Where are the electrons of Md⁴⁷⁺?

Md⁴⁷⁺ (xenon-like mendelevium) has 54 electrons and a fixed nucleus, with H = Σᵢ(−½∇ᵢ² − 101/rᵢ) + W (continuum, nonrelativistic, atomic units), where W sums 1/rᵢⱼ over 1431 pairs. Let n count the electrons within R of the nucleus. Bound ⟨n⟩ in an exact ground state, of energy E, for R = 0.02, 0.067, 0.18, 0.34 and 0.49 bohr.

Bounds are rounded outwards (lower ones down, upper ones up). The gap and percentages come from the printed numbers.

The Hartree–Fock determinant [Kr] 4d¹⁰ 4f⁸ ⁷F gives E ≤ −30679. So for any number t, a lower bound L on H + tn gives, in the ground state, t⟨n⟩ ≥ L − E ≥ L + 30679. Smearing the 54 electrons to Gaussians of width s lowers their repulsion, and their difference from a screening charge (charges q shaped like exp(−r²/a²)) has a positive Coulomb energy. Dropping that square gives Onsager's inequality W ≥ Σᵢu(rᵢ) − D, with u(r) = maxₛ[Σq erf(r/√(a² + s²))/r − 1/(√(2π)s)] and D = ΣΣqq′/√(π(a² + a′²)). That leaves independent electrons, whose lowest levels we add up. At t = 0, (q, a) = (1.6, 0.014), (5.5, 0.039), (15.9, 0.098), (31, 0.25) gives D ≤ 7465.37 (the unrounded sum of self-energies near 72.9, 309, 1029, 1534 and cross terms near 240, 290, 224, 936, 760, 2071). At a few radii, with one term for each Gaussian and the smeared electron's self-energy last, adding the terms as rounded:

r | best s | u(r) | screened charge 101 − ru
0.01 | 0.010 | 94 + 151 + 182 + 140 − 40 = 527 | 95.7
0.02 | 0.013 | 69 + 140 + 179 + 139 − 31 = 496 | 91.1
0.05 | 0.022 | 31.8 + 97.4 + 164.9 + 137.6 − 18.1 = 413.6 | 80.3
0.1 | 0.035 | 16.0 + 54.6 + 131.3 + 131.6 − 11.4 = 322.1 | 68.8
0.2 | 0.062 | 8.0 + 27.5 + 78.3 + 112.8 − 6.4 = 220.2 | 57.0
0.5 | 0.17 | 3.20 + 11.00 + 31.79 + 60.80 − 2.35 = 104.44 | 48.8

Lower bounds on the filled levels of −½∇² − 101/r + u are 1s² −4589.34, 2s² −878.96, 2p⁶ −857.39, 3s² −284.34, 3p⁶ −273.35, 3d¹⁰ −252.41, 4s² −123.65, 4p⁶ −118.33, 4d¹⁰ −108.38, 4f⁸ −94.99, so E ≥ −23614.82 − 7465.37 ≥ −31081. That gap, 402 or 1.3% of the upper bound's size, gets divided by t, so t can't be small, while a large t distorts the atom.

The term tn is a barrier of radius R for t > 0, which bounds the count from below, and a well for t < 0, which bounds it from above. The screening is refitted each time. The table has the best t tried from a round series, and, if that gives information, a smaller and a larger one.

R | t | L | count
0.02 | 1000 | −29139 | ≥ 1.5
0.02 | 2000 | −27389 | ≥ 1.6
0.02 | 5000 | −23548 | ≥ 1.4
0.02 | −1000 | −33231 | ≤ 2.6
0.02 | −2000 | −35631 | ≤ 2.5
0.02 | −5000 | −45113 | ≤ 2.9
0.067 | 200 | −29149 | ≥ 7.6
0.067 | 500 | −26598 | ≥ 8.1
0.067 | 1000 | −23599 | ≥ 7.0
0.067 | −150 | −32658 | ≤ 13.2
0.067 | −300 | −34359 | ≤ 12.3
0.067 | −700 | −39614 | ≤ 12.8
0.18 | 70 | −29157 | ≥ 21.7
0.18 | 150 | −27144 | ≥ 23.5
0.18 | 300 | −24337 | ≥ 21.1
0.18 | −50 | −32552 | ≤ 37.5
0.18 | −100 | −34134 | ≤ 34.6
0.18 | −200 | −37765 | ≤ 35.5
0.34 | 30 | −29746 | ≥ 31.1
0.34 | 70 | −28196 | ≥ 35.4
0.34 | 150 | −25657 | ≥ 33.4
0.34 | −150 | −38673 | ≤ 53.3
0.34 | −300 | −46617 | ≤ 53.2
0.34 | −700 | −68053 | ≤ 53.4
0.49 | 30 | −29501 | ≥ 39.2
0.49 | 70 | −27614 | ≥ 43.7
0.49 | 150 | −24979 | ≥ 38.0
0.49 | −1000 | −84994 | ≤ 54.4 (no information)

For the barrier of height 70 and radius 0.34, (q, a) = (1.6, 0.014), (5.4, 0.039), (17, 0.1), (30, 0.35) gives D ≤ 6308.96 and, per electron, the lower bounds 1s² −4556.19, 2s² −842.91, 2p⁶ −822.04, 3s² −240.89, 3p⁶ −230.64, 3d¹⁰ −211.47, 4s² −101.57, 4p⁶ −95.92, 4d¹⁰ −84.84, 4f⁸ −68.57, so H + tn ≥ −21886.38 − 6308.96 ≥ −28196. Hence ⟨n⟩ ≥ (−28196 + 30679)/70 ≥ 35.4. Keeping the screening of t = 0 would give only 33.8.

For the well of depth 300 and radius 0.34, (q, a) = (1.3, 0.013), (3.9, 0.033), (11.3, 0.074), (37.6, 0.19) gives D ≤ 8387.15 and, per electron, the lower bounds 1s² −4859.77, 2s² −1152.25, 2p⁶ −1129.87, 3s² −565.48, 3p⁶ −553.82, 3d¹⁰ −531.17, 4s² −377.62, 4p⁶ −374.99, 4d¹⁰ −371.08, 4f⁸ −368.03, so H + tn ≥ −38229.06 − 8387.15 ≥ −46617. Hence ⟨n⟩ ≤ (−46617 + 30679)/(−300) ≤ 53.2. Keeping the screening of t = 0 would give only 53.4.

Taking the best rows, and that the count lies between 0 and 54:

R | subshells with ⟨r⟩ < R | determinant's count | certified count | enclosed charge 101 − ⟨n⟩
0.02 | 1s | 2.0 | 1.6 to 2.5 | 98.5 to 99.4
0.067 | 1s 2s 2p | 10.0 | 8.1 to 12.3 | 88.7 to 92.9
0.18 | 1s 2s 2p 3s 3p 3d | 28.2 | 23.5 to 34.6 | 66.4 to 77.5
0.34 | 1s 2s 2p 3s 3p 3d 4s 4p 4d 4f | 46.0 | 35.4 to 53.2 | 47.8 to 65.6
0.49 | 1s 2s 2p 3s 3p 3d 4s 4p 4d 4f | 53.0 | 43.7 to 54.0 | 47.0 to 57.3

The intervals span 45%, 42%, 39%, 39% and 19% of the determinant's counts. On average at most 10.3 electrons lie beyond 0.49 bohr.